A one-dimensional cluster A₃B₃ with contact forces

The real line holds three bosons A of mass 2 and three bosons B of mass 1. H = Σpᵢ²/2mᵢ + Σgᵢⱼδ(xᵢ − xⱼ) over 15 pairs (ħ = 1), where g(AA) = −1, g(AB) = −4 and g(BB) = −1. Is A₃B₃ stable, and where is the bottom E of its spectrum?

Decimal bounds, including those on the margin of stability, are rounded outwards (lower ones down, upper ones up). Percentages come from the printed bounds.

A pair of reduced mass μ has the cusp exp(−κ|x|), with κ = −μg: κ(AA) = 1 × 1 = 1, κ(AB) = 4 × 2/3 = 8/3 and κ(BB) = 1 × 1/2 = 1/2. So A₂ is bound at −½ × 1 × 1 = −1/2, AB is bound at −½ × 8/3 × 4 = −16/3 and B₂ is bound at −½ × 1/2 × 1 = −1/4.

Hall–Post: the internal kinetic energy is the sum of the pairs' relative ones with weights (mᵢ + mⱼ)/9, and each weight divides that pair's energy. That gives E ≥ −3 × (1/2)/(4/9) − 9 × (16/3)/(1/3) − 3 × (1/4)/(2/9) = −603/4 = −150.7500.

Barta: E is at least the least Hψ/ψ of any positive ψ. The product ψ of the 15 cusps cancels every δ, and decays in each gap at the rate a = Σκ of the pairs spanning it. With vᵢ = −∂ᵢ ln ψ/mᵢ, the ten orderings up to reflection have
ordering | a | v | Hψ/ψ = −Σ½mv² | probability
AAABBB | 10, 18, 24, 17, 9 | −5, −4, −3, 7, 8, 9 | −147 | 0.0508
AABABB | 10, 18, 49/3, 17, 9 | −5, −4, 5/3, −1/3, 8, 9 | −115 | 0.0746
AABBAB | 10, 18, 49/3, 41/3, 9 | −5, −4, 5/3, 8/3, 7/3, 9 | −827/9 | 0.0929
AABBBA | 10, 18, 49/3, 41/3, 10 | −5, −4, 5/3, 8/3, 11/3, 5 | −233/3 | 0.0836
ABAABB | 10, 41/3, 49/3, 17, 9 | −5, −11/3, −4/3, −1/3, 8, 9 | −955/9 | 0.0983
ABABAB | 10, 41/3, 49/3, 41/3, 9 | −5, −11/3, −4/3, 8/3, 7/3, 9 | −83 | 0.1223
ABABBA | 10, 41/3, 49/3, 41/3, 10 | −5, −11/3, −4/3, 8/3, 11/3, 5 | −619/9 | 0.1101
ABBAAB | 10, 41/3, 49/3, 41/3, 9 | −5, −11/3, −8/3, 4/3, 7/3, 9 | −83 | 0.1223
BAAABB | 9, 41/3, 49/3, 17, 9 | −9, −7/3, −4/3, −1/3, 8, 9 | −361/3 | 0.1092
BAABAB | 9, 41/3, 49/3, 41/3, 9 | −9, −7/3, −4/3, 8/3, 7/3, 9 | −875/9 | 0.1359
The least value, in AAABBB, proves E ≥ −147. The probabilities go as 1/Πa, and averaging with their unrounded values gives E ≤ −95.7377.

The v need not be a gradient. Squaring ∂ᵢ + mᵢvᵢ proves E ≥ −max Σ½mv² whenever the separation speeds of two neighbours, before and after their exchange, add up to at least −2g: 2 for AA, 8 for AB and 2 for BB. The optimum rounds to this, with v reversed and negated in mirror images.
ordering | v | Σ½mv²
AAABBB | −4.25, −3.25, −2.25, 5.51, 6.51, 7.51 | 98.25765
AABABB | −4.91, −3.91, 0.68, 0.92, 7.08, 8.08 | 98.1802
AABBAB | −5.23, −4.23, 0.91, 1.91, 3.75, 8.56 | 98.1832
AABBBA | −5.39, −4.39, 1.24, 2.24, 3.24, 6.43 | 98.1955
ABAABB | −5.6, −3.94, −0.53, 0.47, 7.14, 8.14 | 98.2432
ABABAB | −5.98, −3.97, −1.11, 2.24, 3.57, 8.73 | 98.2331
ABABBA | −6.17, −3.79, −1.42, 2.58, 3.58, 6.42 | 98.22015
ABBAAB | −6.15, −3.65, −2.65, 2, 3, 8.62 | 98.1472
BAAABB | −8.44, −2.1, −1.1, −0.1, 7.03, 8.03 | 98.1977
BAABAB | −8.67, −2.68, −1.68, 2.32, 3.19, 8.69 | 98.2146
In BAAABB, for instance, BA has 6.34 + 1.66 = 8 with ABAABB, AA has 2 × 1 = 2, AB has 7.13 + 0.87 = 8 with BAABAB and BB has 2 × 1 = 2. Hence E ≥ −98.25765.

For an upper bound, let the rate in a gap depend freely on the two groups that it separates: a = 11 for A–A₂B₃, 8.5 for B–A₃B₂, 18.3 for A₂–AB₃, 14.6 for AB–A₂B₂, 15.9 for B₂–A₃B, 21.9 for A₃–B₃ and 17.1 for A₂B–AB₂.
ordering | probability | v | Σ½mv² | contacts Σga
AAABBB | 0.0643 | −5.5, −3.65, −1.8, 6, 7.4, 8.5 | 128.3 | −11 − 18.3 − 87.6 − 15.9 − 8.5 = −141.3
AABABB | 0.0824 | −5.5, −3.65, 1.2, 0.6, 7.4, 8.5 | 108.2 | −11 − 73.2 − 68.4 − 63.6 − 8.5 = −224.7
AABBAB | 0.0897 | −5.5, −3.65, 1.2, 2.5, 3.05, 8.5 | 92.85 | −11 − 73.2 − 17.1 − 58.4 − 34 = −193.7
AABBBA | 0.0693 | −5.5, −3.65, 1.2, 2.5, 3.6, 5.5 | 84.15 | −11 − 73.2 − 17.1 − 14.6 − 44 = −159.9
ABAABB | 0.1033 | −5.5, −3.6, −1.25, 0.6, 7.4, 8.5 | 102.2 | −44 − 58.4 − 17.1 − 63.6 − 8.5 = −191.6
ABABAB | 0.1125 | −5.5, −3.6, −1.25, 2.5, 3.05, 8.5 | 86.85 | −44 − 58.4 − 68.4 − 58.4 − 34 = −263.2
ABABBA | 0.0869 | −5.5, −3.6, −1.25, 2.5, 3.6, 5.5 | 78.15 | −44 − 58.4 − 68.4 − 14.6 − 44 = −229.4
ABBAAB | 0.1125 | −5.5, −3.6, −2.5, 1.25, 3.05, 8.5 | 86.85 | −44 − 14.6 − 68.4 − 14.6 − 34 = −175.6
BAAABB | 0.1336 | −8.5, −3.05, −1.25, 0.6, 7.4, 8.5 | 110.9 | −34 − 14.6 − 17.1 − 63.6 − 8.5 = −137.8
BAABAB | 0.1455 | −8.5, −3.05, −1.25, 2.5, 3.05, 8.5 | 95.54 | −34 − 14.6 − 68.4 − 58.4 − 34 = −209.4
The unrounded entries give E ≤ −97.1006, and sums of 3, 8 and 24 such functions, which lack in–out correlation between identical particles, give −97.2313, −97.3166 and −97.3770 (1.1 s).

Against E ≤ −97.3770, relative gaps are 55% for Hall–Post, 51% for Barta and 0.85% for the unrounded v, whose bound is −98.2071 (30 ms). Uncertified, the optimum's multipliers (and the trial state) give probability 0.145 (0.146) to BAABAB, 0.145 (0.133) to BAAABB and 0.102 (0.111) to ABBAAB, the trial state's three likeliest orderings, while ⟨δ⟩ is 4.56 (4.72) for AA, 4.77 (4.70) for AB and 3.66 (3.65) for BB.

The same bound on the fragments gives thresholds of at least −59.0194 for B + A₃B₂, at least −54.7239 for A + A₂B₃, at least −37.6603 for AB + A₂B₂, at least −26.8629 for B₂ + A₃B, at least −26.6879 for A₂B + AB₂, at least −22.3474 for A₂ + AB₃ and −3 for A₃ + B₃. So A₃B₃ is stable, by at least 38.3576, or about 39% of |E|.